Critical couplings of the cut and shifted Coulomb potential in two dimensions, from Birman–Schwinger traces

In the continuum in two dimensions, H = −∇² − g v(r) (ħ = 1, mass ½), with v(r) = 1/r − 1 for r < 1 and v = 0 beyond. Bound states with |m| = 1 appear at couplings g₁ < g₂ < …. Bound the first two from the sums Tₙ = Σⱼ gⱼ⁻ⁿ, then repeat for |m| = 2 and for |m| = 3.

Bounds are rounded outwards (lower ones down, upper ones up). Percentages come from the printed numbers.

At zero energy the radial function is r f, with f″ + 3f′/r = −g v f and f(0) = 1. It joins 1/r at r = 1 when the Jost function D(g) = f(1) + f′(1)/2 vanishes. In f = Σ(−g)ⁿfₙ, with f₀ = 1, the step from v fₙ to fₙ₊₁ turns r^p into r^(p+2)/((p + 2)(p + 4)). With D = Σ(−g)ⁿdₙ, so that dₙ₊₁ = ∫₀¹ r v fₙ dr/2:

v f₀ = 1/r − 1
f₁ = r/3 − r²/8
d₁ = 1/2 − 1/4 = 1/4 = 0.25
v f₁ = 1/3 − 11r/24 + r²/8
f₂ = r²/24 − 11r³/360 + r⁴/192
d₂ = 1/12 − 11/144 + 1/64 = 13/576 ≈ 0.02256944
v f₂ = r/24 − 13r²/180 + 103r³/2880 − r⁴/192
f₃ = r³/360 − 13r⁴/4320 + 103r⁵/100800 − r⁶/9216
d₃ = 1/144 − 13/1440 + 103/28800 − 1/2304 = 61/57600 ≈ 0.001059028
d₄ = 49561/1625702400, d₅ = 34729/58525286400, d₆ ≈ 8.330672×10⁻⁹

Decimals are shown rounded, and later steps use unrounded values. D is the determinant Π(1 − g/gⱼ) of a positive kernel, so T₁ = d₁, T₂ = d₁T₁ − 2d₂, and so on by Newton's identities:

T₂ = 1/16 − 13/288 = 5/288 ≈ 0.01736111
T₃ = 5/1152 − 13/2304 + 61/19200 = 3/1600 = 0.001875
T₄ = 3/6400 − 65/165888 + 61/230400 − 49561/406425600 = 17861/81285120 ≈ 0.0002197327
T₅ ≈ 0.00002634690, T₆ ≈ 3.182255×10⁻⁶

Positivity means Tₙ^(−1/n) < g₁ < Tₙ₋₁/Tₙ. By Bonferroni's inequalities, the first zero of D cut off at order n is a lower bound for odd n and an upper one for even n. A validated node count gives 8.24816 < g₁ < 8.24817, and brackets give each printed bound's relative error, from the middle of that interval.

n | Tₙ^(−1/n) | Tₙ₋₁/Tₙ | zero at order n
1 | 4.00 (52%) | none | 4.00 (52%)
2 | 7.58 (8.1%) | 14.40 (75%) | none
3 | 8.10 (1.8%) | 9.26 (12%) | 6.91 (16%)
4 | 8.213 (0.43%) | 8.54 (3.5%) | none
5 | 8.2386 (0.12%) | 8.340 (1.1%) | 8.187 (0.74%)
6 | 8.2453 (0.035%) | 8.280 (0.39%) | 8.2540 (0.071%)

Four traces also define a 2×2 Ritz problem, (T₁ − gT₂)(T₃ − gT₄) = (T₂ − gT₃)², or g² − 74.80836g + 559.3367 = 0. Its roots G₁ ≈ 8.4260 and G₂ ≈ 66.382 give g₁ ≤ 8.43, 1.6 times closer than T₃/T₄, and g₂ ≤ 66.4. Taking G₂⁻⁴ ≈ 5.15×10⁻⁸ out of T₄ raises that trace's bound from 8.21346 to g₁ ≥ 8.21394, which removes 1.4% of its error. Taking G₁⁻² ≈ 0.014085 out of T₂ gives g₂ ≥ 17.4, which is 25% below the node count's g₂ ≈ 23.257.

For |m| = 2, the divisor is (p + 2)(p + 6) and D = f(1) + f′(1)/4:
v f₀ = 1/r − 1
f₁ = r/5 − r²/12
d₁ = 1/4 − 1/8 = 1/8 = 0.125
v f₁ = 1/5 − 17r/60 + r²/12
f₂ = r²/60 − 17r³/1260 + r⁴/384
d₂ = 1/40 − 17/720 + 1/192 = 19/2880 ≈ 0.006597222
v f₂ = r/60 − 19r²/630 + 649r³/40320 − r⁴/384
f₃ = r³/1260 − 19r⁴/20160 + 649r⁵/1814400 − r⁶/23040
d₃ = 1/720 − 19/10080 + 649/806400 − 1/9216 = 323/1612800 ≈ 0.0002002728
d₄ = 19519/4877107200
T₂ = 1/64 − 19/1440 = 7/2880 ≈ 0.002430556
T₃ = 7/23040 − 19/23040 + 323/537600 = 43/537600 ≈ 0.00007998512
T₄ = 43/4300800 − 133/8294400 + 323/12902400 − 19519/1219276800 = 911/304819200 ≈ 2.988657×10⁻⁶
Then g² − (12583440/60853)g + 4720.885 = 0, so 24.05 ≤ g₁ ≤ 26.2 and, from T₃, 34.6 ≤ g₂ ≤ 181.

For |m| = 3, the divisor is (p + 2)(p + 8) and D = f(1) + f′(1)/6:
v f₀ = 1/r − 1
f₁ = r/7 − r²/16
d₁ = 1/6 − 1/12 = 1/12 ≈ 0.08333333
v f₁ = 1/7 − 23r/112 + r²/16
f₂ = r²/112 − 23r³/3024 + r⁴/640
d₂ = 1/84 − 23/2016 + 1/384 = 25/8064 ≈ 0.003100198
v f₂ = r/112 − 25r²/1512 + 1109r³/120960 − r⁴/640
f₃ = r³/3024 − 5r⁴/12096 + 1109r⁵/6652800 − r⁶/46080
d₃ = 1/2016 − 25/36288 + 1109/3628800 − 1/23040 = 503/7257600 ≈ 0.00006930666
d₄ = 56663/53648179200
T₂ = 1/144 − 25/4032 = 1/1344 ≈ 0.0007440476
T₃ = 1/16128 − 25/96768 + 503/2419200 = 1/86400 ≈ 0.00001157407
T₄ = 1/1036800 − 25/10838016 + 503/87091200 − 56663/13412044800 = 373/1788272640 ≈ 2.085812×10⁻⁷
Then g² − (7904400/19139)g + 19349.98 = 0, so 46.7 ≤ g₁ ≤ 53.9 and, from T₃, 57.7 ≤ g₂ ≤ 360.

In these two cases node counts give g₁ ≈ 24.523 and 48.711, and g₂ ≈ 47.839 and 80.243, so g₂/g₁ goes from 2.82 to 1.95 and 1.65. Bargmann's 1/T₁ now falls short of g₁ by 67% and 75%, and T₂^(−1/2) by 17% and 25%. These intervals don't order the second |m| = 1 level and the first |m| = 3 level, which the node count puts at g ≈ 23.257 and 48.711.